Three-index conditions on a few orbitals: the phosphine radical cation (PH₃⁺) with P–H1 at 2.4 Å, (7e, 7o)

The model geometry is C3v, with these bond lengths in Å: each P–H 1.41. Angle: H1–P–H2 114°. From there P–H1 is set to 2.4 Å, the pieces moving rigidly. H is the Coulomb Hamiltonian of 7 electrons in the 7 natural orbitals of a ²A′ CASSCF/cc-pVDZ solution, with 5 inner orbitals (4 a′, 1 a″) kept full. This finite model is defined by its integrals in double precision, and its lower bounds say nothing about the continuum.

Orbitals (Cs labels; main atomic weights):
1 (a′): σ(P–H2, P–H3); P 3s 57%, H2/H3 1s 31%
2 (a″): σ(P–H2, P–H3); P 3p 49%, H2/H3 1s 48%
3 (a′): σ(P–H1); P 3p 48%, H1 1s 36%
4 (a′): on P; P 3p 82%
5 (a′): σ*(P–H1); H1 1s 56%, P 3p 35%
6 (a′): σ*(P–H2, P–H3); H2/H3 1s 53%, P 3p 27%
7 (a″): σ*(P–H2, P–H3); H2/H3 1s 49%, P 3p 48%

The determinant Φ with occupations |2221000⟩ and unpaired spins up lies at −342.0113 hartree. E is H's lowest doublet eigenvalue, in millihartree (mEh) from there, and −E will be called the correlation energy. On which orbitals must T1 and T2′ be imposed to mend the DQG lower bound?

Energy bounds are rounded outwards (lower ones down, upper ones up). The gaps and percentages that follow come from the printed numbers.

⟨H⟩ is linear in the one- and two-electron density matrices (the moments), so its minimum under conditions that every state obeys is a lower bound, here certified in interval arithmetic. The minimizing moments are called the optimum. With annihilators a, occupations n = a†a and their total N, ⟨B†B⟩ ≥ 0 for any linear combination B of monomials aa (D), a†a† (Q) or a†a (G). For aaa (T1) or a†aa (T2), the three-electron terms cancel in ⟨B†B + BB†⟩ ≥ 0. T2′ is ⟨B†B + CC†⟩ ≥ 0, where C is of type a†aa and B adds single annihilators to it. With S_z = S = 1/2, the sum rules are ⟨X(N↑ − 4)⟩ = ⟨X(N↓ − 3)⟩ = ⟨XS₊⟩ = 0 for X = 1 or a†a.

Full CI (404 ²A′ functions) gives a state Ψ with the leading weights |2221000⟩ 0.856, |2201200⟩ 0.078, |2210200⟩ 0.020, |2202100⟩ 0.014, |1121011⟩ 0.0041, |2021020⟩ 0.0034 and occupations 1.983, 1.970, 1.782, 0.995, 0.222, 0.027, 0.021. Ψ proves E ≤ −89.673 and is numerically exact, so a lower bound's gap to that is its own slack. DQG gives E ≥ −103.56 in 0.7 s, a gap of 13.887 mEh, or 15% of the correlation energy.

Restricted to k orbitals, T1 and T2′ are matrices with one row for each operator, or C(2k,3) + 2k C(2k,2) + 2k rows. The DQG optimum, with (uncertified) occupations 1.971, 1.965, 1.771, 0.997, 0.235, 0.033, 0.029, violates them by over 10⁻⁵ on 2 of the 21 pairs, 30 of the 35 triples and 35 of the 35 quadruples of orbitals. An eigenvalue is the least value of a condition's mean square over B with coefficients of norm 1. Each line below adds the conditions on one of the most violated sets to DQG, or on all sets of a size at once, as separate matrices.
orbitals | rows | lowest eigenvalue | E ≥ | DQG gap closed
{1,7} | 32 | −0.0011 | −103.54 | 0.1%
{2,5} | 32 | −0.00020 | −103.56 | 0%
{1,3,6} | 116 | −0.0035 | −103.45 | 0.8%
{1,2,6} | 116 | −0.0031 | −103.45 | 0.8%
{1,2,5} | 116 | −0.0024 | −103.52 | 0.3%
{1,4,5,6} | 288 | −0.011 | −102.64 | 6.6%
{1,3,5,6} | 288 | −0.0087 | −102.72 | 6.0%
{1,3,4,6} | 288 | −0.0078 | −102.66 | 6.5%
{1,3,4,5} | 288 | −0.0074 | −102.77 | 5.7%
all pairs | 672 | – | −103.54 | 0.1%
all triples | 4060 | – | −103.09 | 3.4%

Now grow the best of those quadruples, 1 [σ(P–H2, P–H3)], 4 [on P], 5 [σ*(P–H1)] and 6 [σ*(P–H2, P–H3)], by adding each time the orbital that exposes the lowest eigenvalue. The DQG optimum violates T1 on the set. Take B₁ = a₅↓a₄↓a₁↓ and B₂ = a₆↓a₄↓a₁↓ (braces are anticommutators).
rounded mean of | Ψ | DQG
{B₁†, B₁} = n₁↓n₄↓n₅↓ + (1−n₁↓)(1−n₄↓)(1−n₅↓) = 1 − n₁↓ − n₄↓ − n₅↓ + n₁↓n₄↓ + n₁↓n₅↓ + n₄↓n₅↓ | 0.0058 | 0.0028
{B₂†, B₂} = n₁↓n₄↓n₆↓ + (1−n₁↓)(1−n₄↓)(1−n₆↓) | 0.0033 | 0.0003
{B₁†, B₂} = [n₁↓n₄↓ − (1−n₁↓)(1−n₄↓)]a†₅↓a₆↓ = −(1 − n₁↓ − n₄↓)a†₅↓a₆↓ | 0.0014 | −0.0029
In the last column the cross term's size exceeds the Cauchy–Schwarz limit √(0.0028×0.0003) = 0.0009. For B = B₁ + B₂, ⟨B†B + BB†⟩ = 0.0028 + 0.0003 − 2×0.0029 = −0.0027, against 0.0119 in Ψ.
The DQG optimum violates T2′ on the set. Take B₁ = a†₁↑a₆↑a₅↓, B₂ = a†₁↑a₆↓a₅↑ and B₃ = a†₁↑a₄↑a₁↓.
rounded mean of | Ψ | DQG
{B₁†, B₁} = (1−n₁↑)n₅↓n₆↑ + n₁↑(1−n₅↓)(1−n₆↑) = n₁↑ − n₁↑n₅↓ − n₁↑n₆↑ + n₅↓n₆↑ | 0.8829 | 0.8874
{B₂†, B₂} = (1−n₁↑)n₅↑n₆↓ + n₁↑(1−n₅↑)(1−n₆↓) | 0.8687 | 0.8738
{B₃†, B₃} = (1−n₁↑)n₁↓n₄↑ + n₁↑(1−n₁↓)(1−n₄↑) | 0.0060 | 0.0033
{B₁†, B₂} = [(1−n₁↑) + n₁↑]a†₅↓a†₆↑a₆↓a₅↑ = a†₅↓a†₆↑a₆↓a₅↑ | −0.0009 | 0.0000
{B₁†, B₃} = [(1−n₁↑) + n₁↑]a†₅↓a†₆↑a₄↑a₁↓ = a†₅↓a†₆↑a₄↑a₁↓ | 0.0212 | 0.0435
{B₂†, B₃} = [(1−n₁↑) + n₁↑]a†₅↑a†₆↓a₄↑a₁↓ = a†₅↑a†₆↓a₄↑a₁↓ | −0.0165 | −0.0495
For B = B₁ − B₂ − 15B₃, the last column gives ⟨B†B + BB†⟩ = 0.8874 + 0.8738 + 225×0.0033 − 2×0.0000 − 30×0.0435 − 30×0.0495 = −0.2863, against 1.9724 in Ψ. With 288 rows on {1,4,5,6} (1.1 s), E ≥ −102.64: 6.6% of the DQG gap is closed.

Adding orbital 2, 3 or 7 would expose an eigenvalue of −0.0078, −0.013 or −0.0034, so 3 [σ(P–H1)] is next. The previous optimum violates T1 on the enlarged set. Take B₁ = a₆↓a₄↓a₃↑ and B₂ = a₆↓a₅↓a₃↑.
rounded mean of | Ψ | optimum
{B₁†, B₁} = n₃↑n₄↓n₆↓ + (1−n₃↑)(1−n₄↓)(1−n₆↓) = 1 − n₃↑ − n₄↓ − n₆↓ + n₃↑n₄↓ + n₃↑n₆↓ + n₄↓n₆↓ | 0.0807 | 0.0773
{B₂†, B₂} = n₃↑n₅↓n₆↓ + (1−n₃↑)(1−n₅↓)(1−n₆↓) | 0.0157 | 0.0169
{B₁†, B₂} = [n₃↑n₆↓ − (1−n₃↑)(1−n₆↓)]a†₄↓a₅↓ = −(1 − n₃↑ − n₆↓)a†₄↓a₅↓ | 0.0334 | 0.0371
In the last column the cross term's size exceeds the Cauchy–Schwarz limit √(0.0773×0.0169) = 0.0361. For B = B₁ − 2B₂, ⟨B†B + BB†⟩ = 0.0773 + 4×0.0169 − 4×0.0371 = −0.0035, against 0.0099 in Ψ.
The previous optimum violates T2′ on the enlarged set. Take B₁ = a†₁↑a₄↓a₃↑ and B₂ = a†₁↑a₅↓a₃↑.
rounded mean of | Ψ | optimum
{B₁†, B₁} = (1−n₁↑)n₃↑n₄↓ + n₁↑(1−n₃↑)(1−n₄↓) = n₁↑ − n₁↑n₃↑ − n₁↑n₄↓ + n₃↑n₄↓ | 0.0831 | 0.0789
{B₂†, B₂} = (1−n₁↑)n₃↑n₅↓ + n₁↑(1−n₃↑)(1−n₅↓) | 0.0176 | 0.0180
{B₁†, B₂} = [(1−n₁↑)n₃↑ − n₁↑(1−n₃↑)]a†₄↓a₅↓ = −(n₁↑ − n₃↑)a†₄↓a₅↓ | 0.0338 | 0.0387
In the last column the cross term's size exceeds the Cauchy–Schwarz limit √(0.0789×0.0180) = 0.0377. For B = B₁ − 2B₂, ⟨B†B + BB†⟩ = 0.0789 + 4×0.0180 − 4×0.0387 = −0.0039, against 0.0183 in Ψ. With 580 rows on {1,3,4,5,6} (2.3 s), E ≥ −99.18: 32% of the DQG gap is closed.

Adding orbital 2 or 7 would expose an eigenvalue of −0.0080 or −0.0081, so 7 [σ*(P–H2, P–H3)] is next. The previous optimum violates T1 on the enlarged set. Take B₁ = a₇↓a₅↓a₅↑, B₂ = a₇↓a₃↓a₃↑, B₃ = a₇↓a₃↓a₁↑ and B₄ = a₇↑a₃↓a₁↓, with {B₁†, B₄} = 0.
rounded mean of | Ψ | optimum
{B₁†, B₁} = n₅↑n₅↓n₇↓ + (1−n₅↑)(1−n₅↓)(1−n₇↓) = 1 − n₅↑ − n₅↓ − n₇↓ + n₅↑n₅↓ + n₅↑n₇↓ + n₅↓n₇↓ | 0.87165 | 0.86475
{B₂†, B₂} = n₃↑n₃↓n₇↓ + (1−n₃↑)(1−n₃↓)(1−n₇↓) | 0.10095 | 0.09799
{B₃†, B₃} = n₁↑n₃↓n₇↓ + (1−n₁↑)(1−n₃↓)(1−n₇↓) | 0.00661 | 0.00351
{B₄†, B₄} = n₁↓n₃↓n₇↑ + (1−n₁↓)(1−n₃↓)(1−n₇↑) | 0.00723 | 0.00081
{B₁†, B₂} = [n₇↓ + (1−n₇↓)]a†₅↑a†₅↓a₃↓a₃↑ = a†₅↑a†₅↓a₃↓a₃↑ | −0.26441 | −0.26229
{B₁†, B₃} = [n₇↓ + (1−n₇↓)]a†₅↑a†₅↓a₃↓a₁↑ = a†₅↑a†₅↓a₃↓a₁↑ | 0.01250 | 0.01457
{B₂†, B₃} = [n₃↓n₇↓ − (1−n₃↓)(1−n₇↓)]a†₃↑a₁↑ = −(1 − n₃↓ − n₇↓)a†₃↑a₁↑ | −0.00235 | −0.00022
{B₂†, B₄} = [n₃↓ + (1−n₃↓)]a†₃↑a†₇↓a₇↑a₁↓ = a†₃↑a†₇↓a₇↑a₁↓ | −0.00016 | −0.00028
{B₃†, B₄} = [n₃↓ + (1−n₃↓)]a†₁↑a†₇↓a₇↑a₁↓ = a†₁↑a†₇↓a₇↑a₁↓ | 0.00055 | 0.00160
For B = B₁ + 3B₂ − 10B₃ + 16B₄, the last column gives ⟨B†B + BB†⟩ = 0.86475 + 9×0.09799 + 100×0.00351 + 256×0.00081 − 6×0.26229 − 20×0.01457 + 60×0.00022 − 96×0.00028 − 320×0.00160 = −0.08580, against 2.40526 in Ψ.
The previous optimum violates T2′ on the enlarged set. Take B₁ = a†₆↓a₇↑a₁↓, B₂ = a†₇↓a₆↑a₁↓ and B₃ = a†₆↓a₇↑a₃↓, with {B₂†, B₃} = 0.
rounded mean of | Ψ | optimum
{B₁†, B₁} = n₁↓(1−n₆↓)n₇↑ + (1−n₁↓)n₆↓(1−n₇↑) = n₆↓ − n₁↓n₆↓ + n₁↓n₇↑ − n₆↓n₇↑ | 0.0087 | 0.0061
{B₂†, B₂} = n₁↓n₆↑(1−n₇↓) + (1−n₁↓)(1−n₆↑)n₇↓ | 0.0072 | 0.0034
{B₃†, B₃} = n₃↓(1−n₆↓)n₇↑ + (1−n₃↓)n₆↓(1−n₇↑) | 0.0076 | 0.0025
{B₁†, B₂} = −[n₁↓ + (1−n₁↓)]a†₇↑a†₇↓a₆↓a₆↑ = −a†₇↑a†₇↓a₆↓a₆↑ | −0.0052 | −0.0051
{B₁†, B₃} = [(1−n₆↓)n₇↑ − n₆↓(1−n₇↑)]a†₁↓a₃↓ = −(n₆↓ − n₇↑)a†₁↓a₃↓ | 0.0013 | 0.0046
For B = B₁ + B₂ − B₃, the last column gives ⟨B†B + BB†⟩ = 0.0061 + 0.0034 + 0.0025 − 2×0.0051 − 2×0.0046 = −0.0074, against 0.0105 in Ψ. With 1,024 rows on {1,3,4,5,6,7} (2.9 s), E ≥ −96.33: 52% of the DQG gap is closed.

Orbital 2 [σ(P–H2, P–H3)] comes last. With 1,652 rows on {1,2,3,4,5,6,7} (11 s), E ≥ −89.900: 98% of the DQG gap is closed, and 0.227 mEh (0.25% of the correlation energy) is left.

So 6 of the 7 orbitals, with 62% of the rows, bring 53% of what all 7 gain.